The quantum defect of the 1s nd series around a charge 6 with an inner muon

In atomic units and in the continuum, with a fixed centre, H = p₁²/414 + p₂²/2 − 6/r₁ − 6/r₂ + 1/r₁₂. Write its levels with L = 2 and even parity as −3726 + εₙ, for n = 3, 4, …, and bound εₙ.

Final and intermediate bounds are rounded outwards (lower ones down, upper ones up), with their coefficients rounded in the safe direction. Gaps come from the printed bounds.

1. Projection. Let P put particle 1 in e^(−1242r), at −3726. States orthogonal to P lie above −1863/2 − 18 = −1899/2 even without repulsion. As ⟨r₁²⟩ = 1/514188 ≤ 0.00140², Pr₁₂P ≤ √(r² + 0.00140²)P, with r = r₂. By Cauchy–Schwarz 1/r₁₂ ≥ P(Pr₁₂P)⁻¹P, so the εₙ lie above the d levels of V = −6/r + 1/√(r² + 0.00140²).

2. Tangents. With y = r/0.00140, the repulsion is 0.0014f(y)/r², where f = y²/√(1 + y²). Its slope y(y² + 2)/(1 + y²)^(3/2) rises until y = √2 and then stays above 1, so f lies above its tangents of slope at most 1, whose coefficients are rounded down here. Each gives a Coulomb potential with a 1/r² term, which is solved by lowering ℓ and n by some δ. The rows include the best of six tangents tried.
At y = 8/15, the line 0.836y − 0.196 gives V ≥ −5.164/r − 0.000275/r², δ = 2.5 − √(2.5² − 0.00055) ≤ 0.000111 and ε₃ ≥ −5.164²/(2·2.999889²) ≥ −1.481604.
At y = 3/4, the line 0.984y − 0.288 gives V ≥ −5.016/r − 0.000404/r², δ = 2.5 − √(2.5² − 0.000808) ≤ 0.000162 and ε₃ ≥ −5.016²/(2·2.999838²) ≥ −1.397943.
At y² = (√5 − 1)/2, the line y − 0.301 gives V ≥ −5/r − 0.000422/r², δ = 2.5 − √(2.5² − 0.000844) ≤ 0.000169 and ε₃ ≥ −5²/(2·2.999831²) ≥ −1.389046.

3. Trial states. The cloud of e^(−1242r) has the potential 1/r − (1242 + 1/r)e^(−2484r) < 1/r. So outer orbitals of charge 5 give εₙ ≤ −25/(2n²), by min–max. In particular ε₃ ≤ −25/18 ≤ −1.388888.

Result: −1.389046 ≤ ε₃ ≤ −1.388888. Relative to the fully screened binding energy, 25/18, the gaps are 6.7% (slope 0.836), 0.65% (slope 0.984) and 0.011% (slope 1). Higher up, with the best of these lines each time:
−0.781317 ≤ −5²/(2·3.999831²) ≤ ε₄ ≤ −25/32 = −0.78125
−0.500034 ≤ −5²/(2·4.999831²) ≤ ε₅ ≤ −1/2 = −0.5
−0.255115 ≤ −5²/(2·6.999831²) ≤ ε₇ ≤ −25/98 ≤ −0.255102
−0.03125053 ≤ −5²/(2·19.999831²) ≤ ε₂₀ ≤ −1/32 = −0.03125
Every member's quantum defect lies between 0 and 0.000169.

Second case. With a fixed centre, H = p₁²/414 + p₂²/2 − 8/r₁ − 8/r₂ + 1/r₁₂. Write its levels with L = 2 and even parity as −6624 + εₙ, for n = 3, 4, …, and bound εₙ.

1. Projection. Let P put particle 1 in e^(−1656r), at −6624. States orthogonal to P lie above −1656 − 32 = −1688 even without repulsion. As ⟨r₁²⟩ = 1/914112 ≤ 0.00105², Pr₁₂P ≤ √(r² + 0.00105²)P, with r = r₂. By Cauchy–Schwarz 1/r₁₂ ≥ P(Pr₁₂P)⁻¹P, so the εₙ lie above the d levels of V = −8/r + 1/√(r² + 0.00105²).

2. Tangents. With y = r/0.00105, the repulsion is 0.00105f(y)/r², where f = y²/√(1 + y²).
At y = 8/15, the line 0.836y − 0.196 gives V ≥ −7.164/r − 0.000206/r², δ = 2.5 − √(2.5² − 0.000412) ≤ 0.0000825 and ε₃ ≥ −7.164²/(2·2.9999175²) ≥ −2.851429.
At y = 3/4, the line 0.984y − 0.288 gives V ≥ −7.016/r − 0.000303/r², δ = 2.5 − √(2.5² − 0.000606) ≤ 0.000122 and ε₃ ≥ −7.016²/(2·2.999878²) ≥ −2.734904.
At y² = (√5 − 1)/2, the line y − 0.301 gives V ≥ −7/r − 0.000317/r², δ = 2.5 − √(2.5² − 0.000634) ≤ 0.000127 and ε₃ ≥ −7²/(2·2.999873²) ≥ −2.722453.

3. Trial states. The cloud of e^(−1656r) has the potential 1/r − (1656 + 1/r)e^(−3312r) < 1/r. So outer orbitals of charge 7 give εₙ ≤ −49/(2n²), by min–max. In particular ε₃ ≤ −49/18 ≤ −2.722222.

Result: −2.722453 ≤ ε₃ ≤ −2.722222. Relative to the fully screened binding energy, 49/18, the gaps are 4.7% (slope 0.836), 0.47% (slope 0.984) and 0.0085% (slope 1). Higher up, with the best of these lines each time:
−1.531348 ≤ −7²/(2·3.999873²) ≤ ε₄ ≤ −49/32 = −1.53125
−0.980050 ≤ −7²/(2·4.999873²) ≤ ε₅ ≤ −49/50 = −0.98
−0.500019 ≤ −7²/(2·6.999873²) ≤ ε₇ ≤ −1/2 = −0.5
−0.06125078 ≤ −7²/(2·19.999873²) ≤ ε₂₀ ≤ −49/800 = −0.06125
Every member's quantum defect lies between 0 and 0.000127.

Third case. With a fixed centre, H = p₁²/414 + p₂²/2 − 12/r₁ − 12/r₂ + 1/r₁₂. Write its levels with L = 2 and even parity as −14904 + εₙ, for n = 3, 4, …, and bound εₙ.

1. Projection. Let P put particle 1 in e^(−2484r), at −14904. States orthogonal to P lie above −3726 − 72 = −3798 even without repulsion. As ⟨r₁²⟩ = 1/2056752 ≤ 0.000698², Pr₁₂P ≤ √(r² + 0.000698²)P, with r = r₂. By Cauchy–Schwarz 1/r₁₂ ≥ P(Pr₁₂P)⁻¹P, so the εₙ lie above the d levels of V = −12/r + 1/√(r² + 0.000698²).

2. Tangents. With y = r/0.000698, the repulsion is 0.000698f(y)/r², where f = y²/√(1 + y²).
At y = 8/15, the line 0.836y − 0.196 gives V ≥ −11.164/r − 0.000137/r², δ = 2.5 − √(2.5² − 0.000274) ≤ 0.0000549 and ε₃ ≥ −11.164²/(2·2.9999451²) ≥ −6.924415.
At y = 3/4, the line 0.984y − 0.288 gives V ≥ −11.016/r − 0.000202/r², δ = 2.5 − √(2.5² − 0.000404) ≤ 0.0000809 and ε₃ ≥ −11.016²/(2·2.9999191²) ≥ −6.742156.
At y² = (√5 − 1)/2, the line y − 0.301 gives V ≥ −11/r − 0.000211/r², δ = 2.5 − √(2.5² − 0.000422) ≤ 0.0000845 and ε₃ ≥ −11²/(2·2.9999155²) ≥ −6.722601.

3. Trial states. The cloud of e^(−2484r) has the potential 1/r − (2484 + 1/r)e^(−4968r) < 1/r. So outer orbitals of charge 11 give εₙ ≤ −121/(2n²), by min–max. In particular ε₃ ≤ −121/18 ≤ −6.722222.

Result: −6.722601 ≤ ε₃ ≤ −6.722222. Relative to the fully screened binding energy, 121/18, the gaps are 3.0% (slope 0.836), 0.30% (slope 0.984) and 0.0056% (slope 1). Higher up, with the best of these lines each time:
−3.78141 ≤ −11²/(2·3.9999155²) ≤ ε₄ ≤ −121/32 = −3.78125
−2.420082 ≤ −11²/(2·4.9999155²) ≤ ε₅ ≤ −121/50 = −2.42
−1.234724 ≤ −11²/(2·6.9999155²) ≤ ε₇ ≤ −121/98 ≤ −1.234693
−0.1512513 ≤ −11²/(2·19.9999155²) ≤ ε₂₀ ≤ −121/800 = −0.15125
Every member's quantum defect lies between 0 and 0.0000845.